Model of an ion on sidebands of two modes with a cross-Kerr term: bounds on ⟨σz⟩

A doublet (σz = ±1, σ₊ = σ₋† = |↑⟩⟨↓|) couples to untruncated oscillators a and b. In units of a's quantum,
H = a†a + b†b + 0.5σz + 0.25a†a b†b + 0.1(a²σ₊ + a†²σ₋) + (b†σ₊ + bσ₋).
Enclose ⟨σz⟩ in the lowest of the states that H connects to |0,1,↓⟩ (no quanta in a, one in b).

Bounds are rounded outwards (lower ones down, upper ones up), and pivots are rounded down. Widths come from the printed numbers.

a²σ₊ annihilates |0,1,↓⟩, and b†σ₊ and a†²σ₋ alternately generate |0,1,↓⟩, |0,2,↑⟩, |2,2,↓⟩, |2,3,↑⟩, |4,3,↓⟩, …. In this chain d(n) = ⟨n|H|n⟩ and β(n) = ⟨n−1|H|n⟩², counting sites from 0.
|2j,j+1,↓⟩: d(2j) = 2j + (j+1) − 0.5 + 0.25(2j)(j+1) = 0.5j² + 3.5j + 0.5, β(2j) = 0.01(2j)(2j−1).
|2j,j+2,↑⟩: d(2j+1) = 2j + (j+2) + 0.5 + 0.25(2j)(j+2) = 0.5j² + 4j + 2.5, β(2j+1) = j+2.
Thus d = 0.5, 2.5, 4.5, 7, 9.5, 12.5, 15.5, 19, … and β = 0, 2, 0.02, 3, 0.12, 4, 0.3, 5, ….

The lowest state is a trial state for H + εσz, whose lowest level therefore obeys E(ε) ≤ E(0) + ε⟨σz⟩. So E(0) is needed from above, and E(±ε) from below. The state ψ = (200, −104, 3, −1) has Σψ² = 50826 and Σdψ² = 20000 + 27040 + 40.5 + 7 = 47087.5, and the links subtract 2(20800√2 + 312√0.02 + 3√3) ≥ 58929.9, so ⟨H⟩ ≤ (47087.5 − 58929.9)/50826 ≤ −0.2329. Its own value of σz, (−40000 + 10816 − 9 + 1)/50826 ≈ −0.574, is no bound.

For ε = 0.05, d(2j) = 0.5j² + 3.5j + 0.45 and d(2j+1) = 0.5j² + 4j + 2.55. For any weight q > 0, a link can lower the energy by at most qψ(n)² + (β/q)ψ(n−1)², by a completed square. So H ≥ diag R, with R(n) = d(n) − q(n) − β(n+1)/q(n+1) and q(0) = 0. The weights q(2j) = 2(2j) and q(2j+1) = 2(j+2) give
R(2j) = 0.5j² + 3.5j + 0.45 − 2(2j) − 0.5 = 0.5j² − 0.5j − 0.05,
R(2j+1) = 0.5j² + 4j + 2.55 − 2(j+2) − 0.005(2j+1) = 0.5j² + 1.99j − 1.455.
Beyond site 3, R(n) ≥ R(4) = 0.95 ≥ x = −0.2625, so there the pivots of H − x, eliminated inwards by p(n) = d(n) − x − β(n+1)/p(n+1), are at least q(n). From q(4) = 8, rounding down:
p(3): 7.3125 − 0.12/8 → 7.2975
p(2): 4.7125 − 3/7.2975 → 4.3014
p(1): 2.8125 − 0.02/4.3014 → 2.8078
p(0): 0.7125 − 2/2.8078 → 0.0001
All are positive, so E(0.05) ≥ −0.2625.

For ε = −0.05, d(2j) = 0.5j² + 3.5j + 0.55 and d(2j+1) = 0.5j² + 4j + 2.45. The same q gives R(2j) = 0.5j² − 0.5j + 0.05 and R(2j+1) = 0.5j² + 1.99j − 1.555. Beyond site 3, R(n) ≥ R(4) = 1.05 ≥ x = −0.2048, and from q(4) = 8:
p(3): 7.1548 − 0.12/8 → 7.1398
p(2): 4.7548 − 3/7.1398 → 4.3346
p(1): 2.6548 − 0.02/4.3346 → 2.6501
p(0): 0.7548 − 2/2.6501 → 0.0001
So E(−0.05) ≥ −0.2048.

Hence ⟨σz⟩ ≥ (−0.2625 + 0.2329)/0.05 = −0.592 and ⟨σz⟩ ≤ (−0.2329 + 0.2048)/0.05 = −0.562. With more digits in the energies:
last site kept | ε | lower | upper | width/range of σz
1 | ±0.1 | −0.606 | −0.545 | 0.031
1 | ±0.01 | −0.69 | −0.46 | 0.12
1 | ±0.001 | −1.64 | 0.49 | 1.1
3 | ±0.1 | −0.596 | −0.556 | 0.020
3 | ±0.01 | −0.5785 | −0.5745 | 0.0020
3 | ±0.001 | −0.57693 | −0.57614 | 4.0e-4
5 | ±0.1 | −0.596 | −0.556 | 0.020
5 | ±0.01 | −0.5785 | −0.5745 | 0.0020
5 | ±0.001 | −0.57673 | −0.57634 | 2.0e-4

The curvature −E″(0) ≈ 0.39 adds about 0.39|ε| to the width at small ε, while errors in the energies are divided by |ε|. From the row with last site 5 and ε = ±0.001, −0.57673 ≤ ⟨σz⟩ ≤ −0.57634.